Quantum Max Cut on a graph with 7 vertices and 11 edges

On 7 qubits, hᵢⱼ = (1 − SWAPᵢⱼ)/2 projects on a singlet. Bound the top eigenvalue λ of Σ hᵢⱼ over the 11 edges 1–2, 1–4, 2–3, 2–4, 2–5, 2–7, 3–4, 4–5, 4–7, 5–6, 6–7.

Bounds are rounded outwards (lower ones down, upper ones up). Percentages come from the printed bounds, and the share of λ that the matching achieves is rounded down.

Any state's score bounds λ from below. A maximum cut, {1,3,5,7} | {2,4,6}, misses 2–4, and scores 10/2 as a product state. Singlets on the matching 2–7, 3–4, 5–6 leave 1/4 on the other edges, and score 3 + 8/4 = 5.

From above, a star of d edges has Σh ≤ (d+1)/2, so the positive parts of 2⟨h⟩ − 1 form a fractional matching. Its dual, yᵢ + yⱼ ≥ 1 with y = 1 on {2,4,6} (0 elsewhere), gives λ ≤ (11 + 3)/2 = 7.

Squares of Hermitian operators are nonnegative, and expand by h² = h and {hᵢⱼ, hᵢₖ} = (hᵢⱼ + hᵢₖ − hⱼₖ)/2. Images are under the 8 symmetries generated by (1 3), (5 7) and (2 4).
  (5 − 2(h₁₂ + h₂₃ + h₂₅ + h₂₇) − 3h₂₄)² = 25 − 7(h₁₂ + h₂₃ + h₂₅ + h₂₇) − 9h₂₄ − 2(h₁₃ + h₁₅ + h₁₇ + h₃₅ + h₃₇ + h₅₇) − 3(h₁₄ + h₃₄ + h₄₅ + h₄₇), weight 3, 2 images
  (3 − 2(h₅₆ + h₆₇))² = 9 − 6(h₅₆ + h₆₇) − 2h₅₇, weight 5
The weighted sum is ≥ 0, with constant 2×3×25 + 5×9 = 195. Dropping non-edges, each coefficient of −h should reach 30:
  1–2, 1–4, 2–3, 3–4: 3×7 + 3×3 = 30
  2–4: 2×3×9 = 54
  2–5, 2–7, 4–5, 4–7: 3×7 + 3×3 = 30
  5–6, 6–7: 5×6 = 30
So λ ≤ 195/30 = 6.5.

Diagonalization certifies 6.38294 ≤ λ ≤ 6.38295. Measured from the lower end, the stars are 9.7% off and these squares 1.8%. At level k of a hierarchy, a semidefinite program finds the best sum of squares of degree-k polynomials in Paulis or swaps:
  Pauli level 1 (9 moments): λ ≤ 9.5001, 49% off
  swap level 1 (36 moments): λ ≤ 6.3871, 0.065% off
  Pauli level 2 (36 moments): λ ≤ 6.38327, 0.0052% off
  swap level 2 (59 moments, 0.2 s): λ ≤ 6.38295, <0.001% off

Uncertified ⟨h⟩ at swap level 1 (in brackets, the top eigenstate), for one edge of each symmetry class: 0.64 (0.64) on 1–2, 0.00 (0.00) on 2–4, 0.59 (0.59) on 2–5, 0.72 (0.72) on 5–6.

Total spin 7/2 scores 0. For each lower total spin S, the top eigenvalue, and its bound from swap level 1 with ⟨hS²⟩ = S(S+1)⟨h⟩ imposed:
  S = 5/2, irrep [6,1], dimension 7 − 1 = 6: x/2 ≈ 3.162, where x³ − 11x² + 34x − 28 = 0; bound 3.162
  S = 3/2, irrep [5,2], dimension 21 − 7 = 14: 5.305; bound 5.309
  S = 1/2, irrep [4,3], dimension 35 − 21 = 14: x/2 ≈ 6.383, where x⁴ − 34x³ + 415x² − 2146x + 3940 = 0; bound 6.384
Only S = 1/2 has a bound reaching λ.

By the printed squares alone, the matching achieves 5/6.5 ≥ 76.9% of λ.